The vorticity at which a superconducting ring nucleates in a non-uniform field

The linearized Ginzburg–Landau operator H = (−i∇ − A)² − 16r² acts on the continuum ring 1/3 < r < 1, with ∂ψ/∂r = 0 at r = 1/3 and ∂ψ/∂r = 0 at r = 1. The field is B = 6 − 16r², in the hole too, plus a line of 2/3 flux quanta at the centre, so A_φ = (2/3)/r + 3r − 4r³. Which angular factor e^(imφ) has the lowest level E, and what is E?

Bounds are rounded outwards (lower ones down, upper ones up). Gaps come from the printed numbers.

The enclosed flux is Φ = 2/3 + 3r² − 4r⁴ quanta, and sector m has the potential (m − Φ)²/r² − 16r². Since −1/3 ≤ Φ ≤ 59/48, any m < −1 or m > 2 has a higher potential everywhere than the nearer of those two, and can't be lowest. Put r = 1/3 + (2/3)x and call the radial function f(x). For f > 0 obeying the boundary conditions, a sector's lowest level lies within the range of Hf/f (Barta). When its numerator and denominator are expanded in x^j(1 − x)^(n − j), with n the larger degree, Hf/f is a weighted mean of the ratios of their coefficients. Numerical solutions suggest separating the sectors at −8.3.

m = 1: Hf = [−(6561 + 26244x + 26244x²)f″ − (13122 + 26244x)f′ − (5120 + 43904x + 101696x² + 154496x³ + 158144x⁴ + 51200x⁵ − 59392x⁶ − 65536x⁷ − 16384x⁸)f]/(2916 + 11664x + 11664x²), with f′(1) = 0 and f′(0) = 0.
  f = 5 + 8x² − 4x³ − x⁴, f′ = 16x − 12x² − 4x³,
  Hf/f = (−32644 − 172978x − 130799x² + 52242x³ − 250912x⁴ − 260320x⁵ − 62128x⁶ + 176288x⁷ + 230000x⁸ + 84480x⁹ − 47616x¹⁰ − 32768x¹¹ − 4096x¹²)/(3645 + 14580x + 20412x² + 20412x³ + 10935x⁴ − 14580x⁵ − 2916x⁶).
The ratios are −32644/3645 ≈ −8.96, −564706/58320 ≈ −9.68, −4188061/421362 ≈ −9.94, −17951218/1828332 ≈ −9.82, −50366839/5323158 ≈ −9.46, −99019572/10955412 ≈ −9.04, −142068258/16306272 ≈ −8.71, −151863012/17627220 ≈ −8.62, −120622338/13685517 ≈ −8.81, −68668074/7415388 ≈ −9.26, −25749009/2652102 ≈ −9.71, −5407722/559872 ≈ −9.66, −451251/52488 ≈ −8.60, all below −8.3.

m = −1: Hf = [−(6561 + 26244x + 26244x²)f″ − (13122 + 26244x)f′ + (94672 + 54592x − 86144x² − 320384x³ − 241088x⁴ − 51200x⁵ + 59392x⁶ + 65536x⁷ + 16384x⁸)f]/(2916 + 11664x + 11664x²).
  f = 1 + 6x² − 4x³, f′ = 12x − 12x²,
  Hf/f = (3985 − 65084x + 159838x² + 143316x³ − 244080x⁴ − 407232x⁵ − 26400x⁶ + 180672x⁷ + 144384x⁸ + 38912x⁹ − 40960x¹⁰ − 16384x¹¹)/(729 + 2916x + 7290x² + 14580x³ + 5832x⁴ − 11664x⁵).
The ratios are 3985/729 ≈ 5.47, −21249/10935 ≈ −1.94, −271827/76545 ≈ −3.55, −689397/331695 ≈ −2.08, 161586/975402 ≈ 0.17, 3496878/1998918 ≈ 1.75, 6009714/2859138 ≈ 2.10, 3216510/2821230 ≈ 1.14, −1784835/1869885 ≈ −0.95, −2884653/789507 ≈ −3.65, −1113183/190269 ≈ −5.85, −129033/19683 ≈ −6.56, all above −8.3.

m = 0: Hf = [−(6561 + 26244x + 26244x²)f″ − (13122 + 26244x)f′ + (18532 + 5344x − 93920x² − 237440x³ − 199616x⁴ − 51200x⁵ + 59392x⁶ + 65536x⁷ + 16384x⁸)f]/(2916 + 11664x + 11664x²).
  f = 6 + 19x² − 20x³ + 26x⁴ − 26x⁵ + 8x⁶, f′ = 38x − 60x² + 104x³ − 130x⁴ + 48x⁵,
  Hf/f = (−69063 − 338262x − 158194x² − 1555460x³ + 126686x⁴ + 3423568x⁵ − 4339216x⁶ − 138016x⁷ + 1241408x⁸ + 1008320x⁹ + 139520x¹⁰ − 288768x¹¹ − 401408x¹² + 49152x¹³ + 65536x¹⁴)/(8748 + 34992x + 62694x² + 81648x³ + 32076x⁴ − 2916x⁵ + 11664x⁶ − 104976x⁷ + 46656x⁸).
The ratios are −69063/8748 ≈ −7.89, −1305144/157464 ≈ −8.29, −10840333/1313658 ≈ −8.25, −54977156/6747624 ≈ −8.15, −193299173/23832468 ≈ −8.11, −495784008/61133940 ≈ −8.11, −945522547/117239238 ≈ −8.06, −1352474232/170399376 ≈ −7.94, −1459686537/188096580 ≈ −7.76, −1191662712/156367584 ≈ −7.62, −729397035/95964102 ≈ −7.60, −323199396/41972904 ≈ −7.70, −95833611/12314268 ≈ −7.78, −16545384/2160756 ≈ −7.66, −1234197/170586 ≈ −7.24, all above −8.3.

m = 2: Hf = [−(6561 + 26244x + 26244x²)f″ − (13122 + 26244x)f′ + (23716 − 93152x − 109472x² − 71552x³ − 116672x⁴ − 51200x⁵ + 59392x⁶ + 65536x⁷ + 16384x⁸)f]/(2916 + 11664x + 11664x²).
  f = 3 + 6x² − 4x³, f′ = 12x − 12x²,
  Hf/f = (−1896 − 148596x − 7164x² + 19088x³ − 158560x⁴ − 36256x⁵ − 58912x⁶ + 89024x⁷ + 152576x⁸ + 38912x⁹ − 40960x¹⁰ − 16384x¹¹)/(2187 + 8748x + 13122x² + 14580x³ + 5832x⁴ − 11664x⁵).
The ratios are −1896/2187 ≈ −0.87, −169452/32805 ≈ −5.17, −1597404/220887 ≈ −7.23, −7045048/887193 ≈ −7.94, −18720960/2366334 ≈ −7.91, −33294600/4387122 ≈ −7.59, −41762088/5737230 ≈ −7.28, −37696320/5261922 ≈ −7.16, −24032376/3300183 ≈ −7.28, −9946476/1342089 ≈ −7.41, −2189916/317115 ≈ −6.91, −169128/32805 ≈ −5.16, all above −8.3.

So the ground state has m = 1. Polynomials fitted to flatten Hf/f about the numerical energies, checked exactly, for it and for m = 0, which lies about 1.49 higher:
degree | E ≥ | E ≤ | m = 0 level ≥ | ≤ | E's gap/splitting | seconds
3 | −9.7 | −8.4 | −9.1 | −6.1 | 0.87 | 0.02
4 | −9.48 | −8.81 | −8.7 | −6.5 | 0.45 | 0.02
6 | −9.202 | −9.155 | −7.728 | −7.651 | 0.032 | 0.03
8 | −9.187 | −9.173 | −7.707 | −7.676 | 0.0094 | 0.03
11 | −9.18066 | −9.18037 | −7.69201 | −7.69123 | 1.9e-4 | 0.04
15 | −9.1805181 | −9.1805162 | −7.6916257 | −7.6916199 | 1.3e-6 | 0.07

The candidate sectors' lowest levels are about −3.171 (m = −1), −7.692 (m = 0), −9.181 (m = 1) and −6.753 (m = 2). The commutator bound H ≥ −B − 16r² would claim −6, which is false here: it omits a boundary term.

The lowest sector as B is scaled, with the flux line fixed:
factor | m | lower | upper
0.3 | 1 | −9.3473 | −9.3472
0.55 | 1 | −9.3359 | −9.3358
0.85 | 1 | −9.2517 | −9.2516
1 | 1 | −9.1806 | −9.1805
1.1 | 1 | −9.1223 | −9.1222